How low can the lattice energy of rigid-ion MgBr₂ be, over all crystal structures?

Ions are modelled as classical hard spheres with central point charges: Mg²⁺ of radius 0.7 Å and Br⁻ of radius 1.95 Å. Two ions that don't overlap have the energy Z_i Z_j/r, with r in Å, so the unit is e²/(4πε₀ Å), about 14.4 eV. The radii only define a model, which needn't reproduce a real compound. Bound E₀, the infimum of the Ewald energy per formula unit over all periodic arrangements with the composition MgBr₂, at any density and with any cell.

Bounds are rounded outwards (lower ones down, upper ones up). Gaps and the bounds on M come from the printed energy bounds.

Onsager spreads each charge over its ion's surface. By Newton's theorem no pair energy changes, and the total with the self-energies Z²/(2R) is a nonnegative field energy. So E₀ ≥ −(4/0.7 + 2/1.95)/2 ≈ −(5.7143 + 1.0256)/2 ≥ −3.37. Shells of like sign may overlap, since that only lowers their repulsion. So the cations' shells can grow by δ if the anions' shrink by δ. The best δ solves 4/(0.7 + δ)² = 2/(1.95 − δ)², and δ = 0.85 gives E₀ ≥ −(4/1.55 + 2/1.1)/2 ≈ −(2.5806 + 1.8182)/2 ≥ −2.200.

The contact distances are Mg–Mg 1.4, Mg–Br 2.65, Br–Br 3.9, and the radius ratio is 0.36. Each structure type (or its antitype) below has its free parameters tuned within a range and is shrunk until ions touch. Only the lowest six of seven types, and their nearest shells, are listed.
type | Br around Mg | touching, to 0.5% | volume (Å³) | E, at most
rutile (c/a = 0.59) | 6 at 2.76, 4 at 4.78 | Br–Br | 86.6 | −1.7251
ideal cristobalite | 4 at 2.65, 12 at 6.67 | Mg–Br | 229 | −1.6805
anatase (c/a = 3) | 4 at 2.70, 2 at 3.43 | Br–Br | 112 | −1.6767
cuprite | 4 at 2.65, 12 at 5.07 | Mg–Br | 115 | −1.6764
CdI₂ (c/a = 1.56) | 6 at 2.80, 6 at 4.89 | Br–Br | 87.6 | −1.5848
fluorite | 8 at 3.38, 24 at 6.47 | Br–Br | 119 | −1.4918
The first is P4₂/mnm with a = 6.661 and c/a = 0.586, Mg at (0, 0, 0), Br at (0.293, 0.293, 0).
The rutile type lies 0.4749 above the better smearing bound. No shells overlap in it, so all of that is field energy.

More generally, replace each pair energy by a smooth h_ij(r) that is no larger beyond contact. If the matrix of Fourier transforms ĥ_ij(k) is positive semidefinite, the sum of h over all pairs and self-pairs is a sum of squares over k, so E₀ ≥ −[h_MgMg(0) + 2h_BrBr(0)]/2. A semidefinite program takes h_ij as a Gaussian-smoothed pair energy plus a polynomial in r² times a Gaussian, and interval arithmetic verifies it. Its dual is the relaxed optimum, a set of neighbour shells (uncertified, and counted only above 0.02 neighbours) that no crystal need have. Gaps are relative to the best lattice energy found.
method | Br touching Mg | h_MgMg(0), h_BrBr(0) | lower bound | gap | seconds (per Gaussian width)
ionic radii | – | 5.714, 0.513 | −3.37 | 95% | –
shifted radii | – | 2.581, 0.909 | −2.200 | 28% | –
degree 3 | 6.28 | 1.8485, 0.9383 | −1.863 | 8.0% | 0.8
degree 7 | 5.76 | 1.86862, 0.88050 | −1.8149 | 5.2% | 1.2
degree 15 | 5.7 | 1.8701, 0.8761 | −1.8112 | 5.0% | 2.0
degree 23 | 5.7 | 1.8703, 0.8759 | −1.8111 | 5.0% | 3.0
So −1.8111 ≤ E₀ ≤ −1.7251.

nearest shells | relaxed optimum | rutile type
Mg around Mg | 10.4 at 4.82, 3.74 at 5.88 | 2 at 3.90, 8 at 5.10
Br around Mg | 5.7 at 2.65, 19.4 at 5.22 | 6 at 2.76, 4 at 4.78
Br around Br | 12.5 at 3.90, 11.3 at 5.86 | 11 at 3.90, 2 at 4.78
Without the hard cores between like charges, the bound falls to −1.969, and the optimum has Br–Br pairs at 2.92.

Write E = −2M/2.65, so that M is an effective Madelung constant at the contact distance. The rutile type has M ≥ 2.2857, and no arrangement of these ions has M > 2.3998. Its unlike ions are held 2.7589 apart, and referred to that distance its unrounded energy gives the usual Madelung constant 2.3798.